Rydberg blockade on a 17-site patch of the Lieb lattice, at detuning Δ = 2

17 atoms sit on a square grid of spacing 1 (dots are empty):
  .  .  .  1  .  .  .  .  .
  .  .  .  2  .  .  .  .  .
  .  .  .  3  .  4  .  .  .
  5  6  7  8  9 10 11 12 13
  .  .  . 14  . 15  .  .  .
  .  .  .  .  . 16  .  .  .
  .  .  .  .  . 17  .  .  .
A radius of 1.6 blockades 24 pairs: 1–2, 2–3, 3–7, 3–8, 3–9, 4–9, 4–10, 4–11, 5–6, 6–7, 7–8, 7–14, 8–9, 8–14, 9–10, 9–14, 9–15, 10–11, 10–15, 11–12, 11–15, 12–13, 15–16, 16–17. No such pair may be doubly excited. In units of half the Rabi frequency, H = −Σ σˣᵢ − Δk on the allowed configurations, where k counts excited atoms and Δ = 2. Bound the lowest energy E₀.

Bounds, including those on Hψ/ψ, ⟨k⟩ and the cliques' levels, are rounded outwards (lower ones down, upper ones up). Widths come from the printed bounds.

Keeping the blockade only inside the cliques {1,2}, {3,8,9}, {4}, {5,6}, {7,14}, {10,11,15}, {12,13}, {16,17} enlarges the space, which can only lower the energy. Each clique is then a superatom whose drive grows as √size, with lowest level −(2 + √(4 + 4×3))/2 = −3, −(2 + √(4 + 4×2))/2 > −2.733 and −(2 + √(4 + 4×1))/2 > −2.415, so E₀ ≥ −2×3 − 5×2.733 − 2.415 = −22.08.

Off-diagonal elements are ≤ 0, so E₀ ≥ min Hψ/ψ for any ψ > 0 (Barta). The N(k) configurations with k excitations leave at most F(k) atoms free to be excited. Take ψ = 1.25ᵏ. Then Hψ/ψ (last column) is lowest for an excited set that leaves the most free:
k | N | such a set | its free atoms | F | −k/1.25 − 2k − 1.25F ≥
0 | 1 | {} | {1…17} | 17 | −21.25
1 | 17 | {1} | {3…17} | 15 | −21.55
2 | 112 | {1,5} | {3,4,7…17} | 13 | −21.85
3 | 373 | {1,5,13} | {3,4,7…11,14,15,16,17} | 11 | −22.15
4 | 679 | {1,5,13,17} | {3,4,7…11,14,15} | 9 | −22.45
5 | 671 | {1,3,5,13,14} | {4,10,11,15,16,17} | 6 | −21.5
6 | 329 | {1,3,4,14,15,17} | {5,6,12,13} | 4 | −21.8
7 | 64 | {1,3,4,5,14,15,17} | {12,13} | 2 | −22.1
8 | 4 | {1,3,4,5,12,14,15,17} | {} | 0 | −22.4
So this ψ gives E₀ ≥ −22.45. From above, ψ = 2.1ᵏ weights the rows by N×4.41ᵏ, mostly k = 4 (4.0%), k = 5 (17.3%), k = 6 (37.4%), k = 7 (32.0%) and k = 8 (8.8%). The unrounded weights give ⟨k⟩ ≥ 6.228, so E₀ ≤ −(2 + 2/2.1)⟨k⟩ ≤ −18.38.

Now let ψ be any function of k. Barta gives E₀ ≥ −21.96 if every ratio r(k) = ψ(k+1)/ψ(k) has F(k)r(k) ≤ 21.96 − 2k − k/r(k−1). Rounding each down:
  r(0) = 21.96/17 → 1.291
  r(1) = (21.96 − 2 − 1/1.291)/15 → 1.279
  r(2) = (21.96 − 4 − 2/1.279)/13 → 1.261
  r(3) = (21.96 − 6 − 3/1.261)/11 → 1.234
  r(4) = (21.96 − 8 − 4/1.234)/9 → 1.19
  r(5) = (21.96 − 10 − 5/1.19)/6 → 1.293
  r(6) = (21.96 − 12 − 6/1.293)/4 → 1.329
  r(7) = (21.96 − 14 − 7/1.329)/2 → 1.346
and finally 21.96 − 16 − 8/1.346 ≈ 0.016 ≥ 0. This is a tridiagonal eigenproblem with squared off-diagonals (k+1)F(k) = 17, 30, 39, 44, 45, 36, 28, 16. Rayleigh's upper bound replaces F(k) by its mean (k+1)N(k+1)/N(k), giving 17, 2²×112/17 ≈ 26.4, 3²×373/112 ≈ 30.0, 4²×679/373 ≈ 29.1, 5²×671/679 ≈ 24.7, 6²×329/671 ≈ 17.7, 7²×64/329 ≈ 9.53, 8²×4/64 ≈ 4.00.

Or each excited atom brings its own factor:
atoms | neighbours | factor | true occupation ≈
1, 17 | 1: {2} | 1.71 | 0.84
5, 13 | 5: {6} | 1.37 | 0.40
2, 16 | 2: {1,3} | 0.95 | 0.004
6, 12 | 6: {5,7} | 1.37 | 0.39
4, 14 | 4: {9,10,11} | 1.71 | 0.84
3, 15 | 3: {2,7,8,9} | 1.71 | 0.83
7, 11 | 7: {3,6,8,14} | 0.88 | 0.002
8, 10 | 8: {3,7,9,14} | 0.37 | 0.004
9 | 9: {3,4,8,10,14,15} | 0.88 | <0.0001
Of the 2250 configurations, none is worse than the first of these three:
  none excited, all free: −6×1.71 − 2×0.95 − 4×1.37 − 3×0.88 − 2×0.37 ≥ −21.020
  {5} excited, {1,2,3,4,7…17} free: −2 − 1/1.37 − 6×1.71 − 2×0.95 − 3×0.88 − 2×0.37 − 2×1.37 ≥ −21.010
  {5,13} excited, {1,2,3,4,7…11,14,15,16,17} free: −4 − 2/1.37 − 6×1.71 − 2×0.95 − 3×0.88 − 2×0.37 ≥ −21.000
So E₀ ≥ −21.020, against −22.45 with one factor.

Barta's and Rayleigh's bounds, each optimized separately, with parameters counted after symmetry and widths relative to the 3.9954 that driving provably gains below −16:
  ψ(k), from the two tridiagonal eigenvalues (8 parameters): [−21.9557, −18.5369], 86%
  a factor per excited atom (9 parameters): [−20.9803, −19.9913], 25%
  × a function of k (16 parameters): [−20.7637, −19.9917], 19%
  × a factor per free atom (23 parameters, 0.4 s): [−20.0341, −19.9952], 0.97%
  × pair factors at distance 2 in the blockade graph (35 parameters, 0.7 s): [−20.0193, −19.9953], 0.60%
  eigenvector (all 2250 configurations): [−19.9955, −19.9954]

Elsewhere ψ(k) gives [−3.83, −3.56] at Δ = −4, [−11.76, −9.54] at Δ = 0 and [−160.80, −160.20] at Δ = 20. For large Δ the ends approach −8Δ − 16/Δ and −8Δ − 4.00/Δ.